A sum of squares for free fermions on the complete bipartite graph of 2 + 4 sites

The c are fermion operators, and n = c†c. There are N particles. Enclose the lowest eigenvalue E₀ of
  (a) H = −(c†₁c₃ + 2c†₁c₄ + 2c†₁c₅ + 2c†₁c₆ + c†₂c₃ + 2c†₂c₄ + 2c†₂c₅ + 2c†₂c₆ + h.c.); N = 2
  (b) H = 2n₁ + 2n₂ − (c†₁c₃ + c†₁c₄ + c†₁c₅ + c†₁c₆ + c†₂c₃ + c†₂c₄ + c†₂c₅ + c†₂c₆ + h.c.); N = 4

Bounds are rounded outwards (lower ones down, upper ones up). Unless stated otherwise, percentages come from the rounded numbers as printed.

(a) The aim is to write the energy as a constant plus squares A†A, whose means cannot be negative. H is unchanged by complex conjugation and the site permutations (4 5 6), (1 2) and (4 5). Average the ground state over the group that these generate, and write ≃ between operators that then have equal means. Then H ≃ −4c†₁c₃ − 24c†₁c₄. Take
  A₁ = 5c₁ + 5c₂ − 2c₃ − 4c₄ − 4c₅ − 4c₆
    A₁†A₁ = 25n₁ + 25n₂ + 4n₃ + 16n₄ + 16n₅ + 16n₆ + (25c†₁c₂ − 10c†₁c₃ − 20c†₁c₄ − 20c†₁c₅ − 20c†₁c₆ − 10c†₂c₃ − 20c†₂c₄ − 20c†₂c₅ − 20c†₂c₆ + 8c†₃c₄ + 8c†₃c₅ + 8c†₃c₆ + 16c†₄c₅ + 16c†₄c₆ + 16c†₅c₆ + h.c.) ≃ 50n₁ + 4n₃ + 48n₄ + 50c†₁c₂ − 40c†₁c₃ − 240c†₁c₄ + 48c†₃c₄ + 96c†₄c₅
  A₂ = 5c†₁ + 5c†₂ + 2c†₃ + 4c†₄ + 4c†₅ + 4c†₆
    A₂†A₂ = 102 − 25n₁ − 25n₂ − 4n₃ − 16n₄ − 16n₅ − 16n₆ − (25c†₁c₂ + 10c†₁c₃ + 20c†₁c₄ + 20c†₁c₅ + 20c†₁c₆ + 10c†₂c₃ + 20c†₂c₄ + 20c†₂c₅ + 20c†₂c₆ + 8c†₃c₄ + 8c†₃c₅ + 8c†₃c₆ + 16c†₄c₅ + 16c†₄c₆ + 16c†₅c₆ + h.c.) ≃ 102 − 50n₁ − 4n₃ − 48n₄ − 50c†₁c₂ − 40c†₁c₃ − 240c†₁c₄ − 48c†₃c₄ − 96c†₄c₅
Let W = A₁†A₁ + A₂†A₂, and compare it with the energy term by term:
operator | coefficient in W | in 20H
c†₁c₃ | −40 − 40 = −80 | −80
c†₁c₄ | −240 − 240 = −480 | −480
n₁ | 50 − 50 = 0 | 0
c†₁c₂ | 50 − 50 = 0 | 0
n₃ | 4 − 4 = 0 | 0
c†₃c₄ | 48 − 48 = 0 | 0
n₄ | 48 − 48 = 0 | 0
c†₄c₅ | 96 − 96 = 0 | 0
1 | 102 | 0
So 20H ≃ W − 102. As ⟨W⟩ ≥ 0, E₀ ≥ −51/10 = −5.1.

For an upper bound, take the state (unnormalized; a ket lists its sites' occupations, and its own creation operators stand in the order of those sites):
  5|110000⟩ + |101000⟩ + 2|100100⟩ + 2|100010⟩ + 2|100001⟩ − |011000⟩ − 2|010100⟩ − 2|010010⟩ − 2|010001⟩ on sites 1, 2, 3, 4, 5 and 6, with ⟨c†₁c₃⟩ = ⟨c†₂c₃⟩ = 5/51, ⟨c†₁c₄⟩ = ⟨c†₁c₅⟩ = ⟨c†₁c₆⟩ = ⟨c†₂c₄⟩ = ⟨c†₂c₅⟩ = ⟨c†₂c₆⟩ = 10/51
This gives −4·(5/51) − 24·(10/51) = −260/51 from the hopping. So ⟨H⟩ = −260/51 ≤ −5.0980.

Hence −5.1 ≤ E₀ ≤ −5.0980, a gap of 0.039% of the energy that the trial state gains by hopping (5.098). Numerically (uncertified) E₀ ≈ −5.09902, so the upper bound has 51% of the slack. Of the unrounded lower bound's slack in the ground state, in shares rounded to add up, the squares in turn hold 50%, 50%.

(b) H is unchanged by complex conjugation and the site permutations (3 4 5 6), (1 2) and (3 4). Average the ground state over the group that these generate, and write ≃ between operators that then have equal means. Then H ≃ 4n₁ − 16c†₁c₃. Take
  A₁ = 6c₁ + 6c₂ − 3c₃ − 2c₄ − 2c₅ − 3c₆
    A₁†A₁ = 36n₁ + 36n₂ + 9n₃ + 4n₄ + 4n₅ + 9n₆ + (36c†₁c₂ − 18c†₁c₃ − 12c†₁c₄ − 12c†₁c₅ − 18c†₁c₆ − 18c†₂c₃ − 12c†₂c₄ − 12c†₂c₅ − 18c†₂c₆ + 6c†₃c₄ + 6c†₃c₅ + 9c†₃c₆ + 4c†₄c₅ + 6c†₄c₆ + 6c†₅c₆ + h.c.) ≃ 72n₁ + 26n₃ + 72c†₁c₂ − 240c†₁c₃ + 74c†₃c₄
  A₂ = 3c†₁ + 3c†₂ + c†₃ + 10c†₆
    A₂†A₂ = 119 − 9n₁ − 9n₂ − n₃ − 100n₆ − (9c†₁c₂ + 3c†₁c₃ + 30c†₁c₆ + 3c†₂c₃ + 30c†₂c₆ + 10c†₃c₆ + h.c.) ≃ 119 − 18n₁ − 101n₃ − 18c†₁c₂ − 132c†₁c₃ − 20c†₃c₄
  (Σn − 4) ≃ −4 + 2n₁ + 4n₃, whose mean is 0
Let W = A₁†A₁ + 4A₂†A₂ + 96(Σn − 4):
operator | in W | in 48H
c†₁c₃ | −240 + 4·(−132) = −768 | −768
n₁ | 72 + 4·(−18) + 96·2 = 192 | 192
c†₁c₂ | 72 + 4·(−18) = 0 | 0
n₃ | 26 + 4·(−101) + 96·4 = 6 | 0
c†₃c₄ | 74 + 4·(−20) = −6 | 0
1 | 4·119 + 96·(−4) = 92 | 0
So 48H ≃ W − 92 − 6n₃ + 6c†₃c₄. As ⟨W⟩ ≥ 0 and products of n's have means in [0, 1] and the other terms in [−½, ½], E₀ ≥ (−92 − 6 − 3)/48 = −101/48 ≥ −2.1042.

For an upper bound, take the state:
  |101110⟩ − |101101⟩ + |101011⟩ − |100111⟩ + |011110⟩ − |011101⟩ + |011011⟩ − |010111⟩ − 4|001111⟩ on sites 1, 2, 3, 4, 5 and 6, with ⟨c†₁c₃⟩ = ⟨c†₁c₄⟩ = ⟨c†₁c₅⟩ = ⟨c†₁c₆⟩ = ⟨c†₂c₃⟩ = ⟨c†₂c₄⟩ = ⟨c†₂c₅⟩ = ⟨c†₂c₆⟩ = ⟨n₁⟩ = ⟨n₂⟩ = 1/6
This gives −16·(1/6) = −8/3 from the hopping and 4·(1/6) = 2/3 from the site terms. So ⟨H⟩ = −2.

Hence −2.1042 ≤ E₀ ≤ −2, a gap of 3.9% of the energy that the trial state gains by hopping (2.667). Numerically E₀ ≈ −2.0000, so the lower bound has all of the slack. The squares hold 33%, 7%, and the leftover terms 60%.